An off-centre donor in a flat parabolic wire and a perpendicular magnetic field

The confinement has ω_x = 0.5, and B = 2 lies along z. In effective atomic units and without spin, H = ½(p + A)² + 0.125(x − 1)² − 1/r, with A = (0, 2x). Enclose E, the lowest level, in the 2D continuum.

Bounds, including intermediate ones, are rounded outwards (lower ones down, upper ones up). Gaps and percentages come from the printed numbers.

Expanded, H = H₀ − 1/r with H₀ = ½p² + 2.125x² − 0.25x + 2x p_y + 0.125. Its normal modes have Ω⁴ − 4.25Ω² = 0, or Ω = 0 and 2.062. So its spectrum starts at E₀ ≈ 1.031.

By the diamagnetic inequality, 0.4975(p + A)² − 1/r ≥ −2/0.995. The rest of H is at least 0.018, so E ≥ −1.993. Giving 0.027p² to the attraction puts its level n = 1/2 at −2/0.054. Then H₀ − 0.027p² has Ω⁴ − 4.0205Ω² = 0, or Ω = 0 and 2.005; and a classical minimum of −54/41, so it's at least −0.315. Together, E ≥ −37.353. From above, the trial function e^(−λr) with n, m = 1/2, 0 has ⟨H⟩ = 0.5λ² − 2λ + 0.125 + (51/32)/λ², and λ = 2.3 gives E ≤ −1.528.

To prove E ≥ ε, show that H − ε has no negative eigenvalue. For a share t of the kinetic energy, write H − ε = [t(p² + λ²)/2 − 1/r] + W. The bracket is diagonal in the Sturmians, which are Coulomb functions with the common exponent λ and ⟨1/r⟩ = 1. Its entries are tλn − 1, with n = radial nodes + |m| + ½, so only the first few are negative. If W ≥ 0, then W ≥ WP(PWP)⁻¹PW for any projector P (Aronszajn), and with P on a few Sturmians that leaves a finite matrix. For one function φ, with w = ⟨s, Wφ⟩ on each Sturmian s, the determinant changes sign, so that one negative eigenvalue is lifted, if ⟨φ, Wφ⟩ + Σw²/(tλn − 1) < 0. Sturmians left out of a table have w = 0.

Take t = 0.052, λ = 20 and ε = −10.3. Then H₀ − 0.026p² has Ω⁴ − 4.029Ω² = 0, or Ω = 0 and 2.00724; and a classical minimum of −26/29, so it's at least 0.10706. That is at least ε + tλ²/2 = 0.1, so W ≥ 0. For the single Sturmian φ with n, m = 1/2, 0,
  Wφ = [9.48/r − 189.575 + 2.125x² − 0.25x + 2x p_y]φ.
The table has each operator's element between s and φ at λ = 1. By scaling, w is their sum with the weights −189.575/20 ≈ −9.4788, 2.125/20³ ≈ 2.6563e-4, −0.25/20² = −0.000625 and 2/20 = 0.1, plus 9.48 for s = φ.
s (n, m) | overlap | x² | x | x p_y | w | tλn − 1 | w²/(tλn − 1)
1/2, 0 | 1/2 | 3/8 | 0 | 0 | 4.741 | −0.48 | −46.83
3/2, 0 | −1/2 | −9/8 | 0 | 0 | 4.739 | 0.56 | 40.10
3/2, 1 | 0 | 0 | 3√2/8 | 0 | −3.315e-4 | 0.56 | 2.0e-7
3/2, −1 | 0 | 0 | 3√2/8 | 0 | −3.315e-4 | 0.56 | 2.0e-7
5/2, 0 | 0 | 9/8 | 0 | 0 | 2.988e-4 | 1.6 | 5.6e-8
5/2, 1 | 0 | 0 | −√6/8 | 0 | 1.914e-4 | 1.6 | 2.3e-8
5/2, −1 | 0 | 0 | −√6/8 | 0 | 1.914e-4 | 1.6 | 2.3e-8
5/2, 2 | 0 | 5√6/16 | 0 | √6/8 | 0.03082 | 1.6 | 5.9e-4
5/2, −2 | 0 | 5√6/16 | 0 | −√6/8 | −0.03042 | 1.6 | 5.8e-4
7/2, 0 | 0 | −3/8 | 0 | 0 | −9.961e-5 | 2.64 | 3.8e-9
7/2, 2 | 0 | −√30/16 | 0 | 0 | −9.093e-5 | 2.64 | 3.1e-9
7/2, −2 | 0 | −√30/16 | 0 | 0 | −9.093e-5 | 2.64 | 3.1e-9
The last column and ⟨φ, Wφ⟩ = 4.741 add up to −2.0 < 0. That lifts the bracket's only negative entry, so E ≥ −10.3.

A mixture φ = Σ c·s does better, at t = 0.048, λ = 15 and ε = −5.3. Then H₀ − 0.024p² has Ω⁴ − 4.046Ω² = 0, or Ω = 0 and 2.01147; and a classical minimum of −12/23, so it's at least 0.48399. That covers ε + tλ²/2 = 0.1. With ⟨X⟩ for ⟨s, Xφ⟩ at λ = 15,
  w = ⟨s, Wφ⟩ = 14.28·n·c − 107.075⟨1⟩ + 2.125⟨x²⟩ − 0.25⟨x⟩ + 2⟨x p_y⟩.
s (n, m) | c | ⟨1⟩ | ⟨x²⟩ | ⟨x⟩ | ⟨x p_y⟩ | w | tλn − 1 | w²/(tλn − 1)
1/2, 0 | 10 | 0.43333 | 0.0021111 | 0 | 0 | 25.006 | −0.64 | −977.03
3/2, 0 | −3 | −0.633333 | −0.00766667 | 0 | 0 | 3.5378 | 0.08 | 156.45
3/2, 1 | 0 | 0 | 0 | 0.044783 | 0 | −0.011196 | 0.08 | 0.00157
3/2, −1 | 0 | 0 | 0 | 0.044783 | 0 | −0.011196 | 0.08 | 0.00157
5/2, 0 | 0 | 0.20000 | 0.010333 | 0 | 0 | −21.393 | 0.8 | 572.08
5/2, 1 | 0 | 0 | 0 | −0.042186 | 0 | 0.010547 | 0.8 | 1.39e-4
5/2, −1 | 0 | 0 | 0 | −0.042186 | 0 | 0.010547 | 0.8 | 1.39e-4
5/2, 2 | 0 | 0 | 0.0056701 | 0 | 0.32660 | 0.66525 | 0.8 | 0.553
5/2, −2 | 0 | 0 | 0.0056701 | 0 | −0.32660 | −0.64115 | 0.8 | 0.514
7/2, 0 | 0 | 0 | −0.0061111 | 0 | 0 | −0.012986 | 1.52 | 1.11e-4
7/2, 1 | 0 | 0 | 0 | 0.011547 | 0 | −0.0028868 | 1.52 | 5.48e-6
7/2, −1 | 0 | 0 | 0 | 0.011547 | 0 | −0.0028868 | 1.52 | 5.48e-6
7/2, 2 | 0 | 0 | −0.0043615 | 0 | −0.13693 | −0.28313 | 1.52 | 0.0527
7/2, −2 | 0 | 0 | −0.0043615 | 0 | 0.13693 | 0.26459 | 1.52 | 0.0461
9/2, 0 | 0 | 0 | 0.0013333 | 0 | 0 | 0.0028333 | 2.24 | 3.58e-6
9/2, 2 | 0 | 0 | 0.0010541 | 0 | 0 | 0.0022400 | 2.24 | 2.24e-6
9/2, −2 | 0 | 0 | 0.0010541 | 0 | 0 | 0.0022400 | 2.24 | 2.24e-6
Here Σ cw = 239.4 and the last column sums to −247.3. Their total is negative, so E ≥ −5.3.

Now P takes all Sturmians with n ≤ N. The upper bound is Rayleigh–Ritz's in the same shells, with its own λ, and both are checked in interval arithmetic.
N | functions | λ | t | lower | upper | gap/binding | seconds, given λ
1/2 | 1 | 20 | 0.052 | −10.3 | −1.52 | 3.2 | 0.01
3/2 | 4 | 15 | 0.048 | −5.1 | −1.55 | 1.3 | 0.01
5/2 | 9 | 12 | 0.048 | −3.3 | −1.67 | 0.60 | 0.01
9/2 | 25 | 5 | 0.054 | −1.86 | −1.693 | 0.061 | 0.02
13/2 | 49 | 5 | 0.054 | −1.709 | −1.6958 | 0.0048 | 0.02
19/2 | 100 | 5 | 0.054 | −1.69660 | −1.696156 | 1.6e-4 | 0.03
27/2 | 196 | 6 | 0.054 | −1.6961874 | −1.69617901 | 3.1e-6 | 0.08
39/2 | 400 | 6 | 0.054 | −1.696179475 | −1.696179447 | 1.0e-8 | 0.3
With E₀ ≈ 1.0307764064, the binding energy obeys 2.726955853 ≤ E₀ − E ≤ 2.726955882, and relative gaps use its lower end. The earlier lower bounds fall short of the best upper one by 11% (diamagnetic inequality), 1310% (shared kinetic energy), 316% (one-function projection) and 132% (mixture). For a host like InAs (mass 0.023, permittivity 15) the energy unit is 2.78 meV, so this level lies about 7.58 meV below E₀ at 1.11 T.

Perturbation theory from −2 adds 67/128 at first order, and −0.1753 (|m| = 0), −0.005127 (|m| = 1) and −0.2812 (|m| = 2) at second order. Its total, −1.938, is below the best lower bound by 8.9% of the binding energy.

Keeping only the lowest angular momenta, at N = 19/2 and the same λ, with t searched afresh:
max abs(m) | its weight in ψ at N = 39/2 (uncertified) | lower | upper
0 | 0.9727 | none found | −1.55
1 | 0.0012 | none found | −1.55
2 | 0.0249 | none found | −1.68
3 | 1.1e-4 | −1.97 | −1.688
4 | 0.0010 | −1.713 | −1.6954

The best Ritz function's moments (uncertified), with the first trial's in brackets, are ⟨1/r⟩ ≈ 4.28 (4.60), ⟨x²⟩ ≈ 0.145 (0.142), ⟨y²⟩ ≈ 0.147 (0.142), ⟨x⟩ ≈ 0.0252 (0) and ⟨L_z⟩ ≈ 0.00186 (0).

Varying the offset, which leaves E₀ the same:
offset | binding at least | at most
0.1 | 2.8476 | 2.8477
0.6 | 2.8049 | 2.8050
1 | 2.7269 | 2.7270
1.3 | 2.6428 | 2.6429

The lowest level of H + gx is concave in g, and its slope is the mean ⟨x⟩. So the chords between lower bounds at ±g and E ≤ −1.696179447 enclose that mean.
g | lower at g | lower at −g | mean ≥ | ≤
0.07 | −1.694666714 | −1.698193463 | 0.0216 | 0.0288
0.007 | −1.696005751 | −1.696358210 | 0.02481 | 0.02554
0.0008 | −1.696159367 | −1.696199648 | 0.02510 | 0.02526